Sturmian bounds for Li₂H₆¹¹⁺ as a bicapped trigonal antiprism

Nuclei 1–3 (charge 1) are at height z = 0.24, 0.36 from the z axis, at azimuths 0°, 120° and 240°; nuclei 4–6 (charge 1) are at height z = −0.24, 0.36 from the z axis, at azimuths 60°, 180° and 300°; nucleus 7 (charge 3) is at (0,0,0.6); nucleus 8 (charge 3) is at (0,0,−0.6). They are held fixed. An electron in ℝ³, at distances r₁, …, r₈ from them, has H = −½Δ − 1/r₁ − … − 1/r₆ − 3/r₇ − 3/r₈ in atomic units. We enclose its ground energy E.

Bounds are rounded outwards (lower ones down, upper ones up), and the ratios Mv/v up for E's lower bound and down for its upper one. Gaps and percentages of −E come from the printed bounds.

The point group D₃d makes the sites within {1–6} and {7,8} equivalent. The table gives the distances Rᵢⱼ, the potential of the other charges Zⱼ, and ⟨H⟩ (rounded up) in each nucleus's own 1s orbital. Distances, overlaps and matrices are shown rounded, but used unrounded.
site | to 1 | to 2 | to 3 | to 4 | to 5 | to 6 | to 7 | to 8 | Σ Zⱼ/Rᵢⱼ | 1s energy
1 | 0 | 0.624 | 0.624 | 0.6 | 0.865 | 0.6 | 0.509 | 0.914 | 16.9 | −9.66
7 | 0.509 | 0.509 | 0.509 | 0.914 | 0.914 | 0.914 | 0 | 1.2 | 11.7 | −15.4
Site 7 gives E ≤ −15.4, and merging all 12 units of charge gives E ≥ −72.

In the inner product of −½Δ + k²/2, k/rᵢ = Σₙ Pᵢₙ/n, where Pᵢₙ projects on the n² Sturmians of shell n about site i (hydrogen orbitals, all with exponent k). So H ≥ −k²/2 exactly when K = Σ ZᵢPᵢₙ/n is at most k (Birman–Schwinger). Past shell N, replacing 1/n by 1/(N+1) raises K and gives a lower bound on E, while replacing it by 0 gives an upper bound. As Σₙ Pᵢₙ = 1, either leaves a finite matrix.

For N = 1, K ≤ 6 + ½Σ ZᵢPᵢ₁, and that sum's nonzero eigenvalues are those of Mᵢⱼ = S(Rᵢⱼ)Zⱼ, with the overlap S(R) = (1+kR)e^(−kR). For a positive v, the top one lies between the least and greatest (Mv)ᵢ/vᵢ (Collatz–Wielandt). At k = 7.6, S(0.509) = 0.102, S(0.6) = 0.058, S(0.624) = 0.050, S(0.865) = 0.011, S(0.914) = 0.0077 and S(1.2) = 0.0011. Here are M, with its columns summed over equivalent sites, and a v:
M | 1–6 | 7,8 | v | Mv/v
1 | 1.227 | 0.328 | 1 | 1.884
7 | 0.328 | 3.003 | 2 | 3.168
So K ≤ 6 + 3.168/2 ≤ 7.6, and E ≥ −28.88.
For the upper bound, K ≥ Σ ZᵢPᵢ₁. At k = 4.1, S(0.509) = 0.383, S(0.6) = 0.296, S(0.624) = 0.276, S(0.865) = 0.131, S(0.914) = 0.112 and S(1.2) = 0.043. Here are M, with its columns summed over equivalent sites, and a v:
M | 1–6 | 7,8 | v | Mv/v
1 | 2.274 | 1.485 | 2 | 4.500
7 | 1.485 | 3.130 | 3 | 4.119
So K reaches 4.119 ≥ 4.1, and E ≤ −8.405.

More shells, with k tuned, give these bounds in interval arithmetic. Only functions invariant under D₃d are needed, as the ground state is positive.
N | functions | tail 12/(N+1) | lower | upper | gap/(−E) | time
1 | 2 | 6 | −28.4 | −8.7 | 110% | 20 ms
2 | 7 | 4 | −20.2 | −13.5 | 37% | 20 ms
3 | 16 | 3 | −18.6 | −16.5 | 12% | 20 ms
4 | 31 | 12/5 | −18.18 | −17.52 | 3.7% | 10 ms
6 | 83 | 12/7 | −18.04 | −17.87 | 0.95% | 20 ms
8 | 174 | 4/3 | −18.006 | −17.936 | 0.39% | 50 ms
12 | 514 | 12/13 | −17.989 | −17.965 | 0.13% | 0.3 s
16 | 1137 | 12/17 | −17.985 | −17.973 | 0.067% | 1.4 s
19 | 1841 | 3/5 | −17.9828 | −17.9757 | 0.039% | 4.0 s
From N = 12 to 19 the gap falls like N^−2.7. The upper bound passes site 7's −15.4 by N = 3. An uncertified Ritz calculation in 398 Gaussians gives −17.9797.

A cut only misprices the weight beyond it. Here, uncertified, are the N = 19 trial state's weights ⟨Pᵢₙ⟩ in percent, the Gaussians' ⟨1/rᵢ⟩ = −∂E/∂Zᵢ, and the same derivative of the N = 2 lower bound.
site | n=1 | 2 | 3 | 4 | 5 | n>5 | ⟨1/rᵢ⟩ | at N=2
1 | 17.1 | 39.9 | 28.9 | 8.7 | 2.4 | 3.0 | 1.89 | 2.15
7 | 23.8 | 25.7 | 23.7 | 14.8 | 6.5 | 5.5 | 1.91 | 3.18
So ⟨−½Δ⟩ ≈ −17.98 + 6×1.89 + 6×1.91 ≈ 4.8. Cutting only some sites from 12 shells to 2 drops the lower bound from −17.99 to −18.90 for {7,8} (5.1% of −E) and −18.57 for {1–6} (3.2%).

Changing the charge of {1–6}, at N = 12:
charge | E
0.25 | [−9.959, −9.927]
0.5 | [−12.521, −12.492]
0.75 | [−15.203, −15.176]
1 | [−17.989, −17.965]
1.25 | [−20.866, −20.843]
1.5 | [−23.822, −23.799]
E is concave in it, with slope −6⟨1/r₁⟩. So the chords from 1 to 0.75 and 1.25 prove 1.8 ≤ ⟨1/r₁⟩ ≤ 1.94.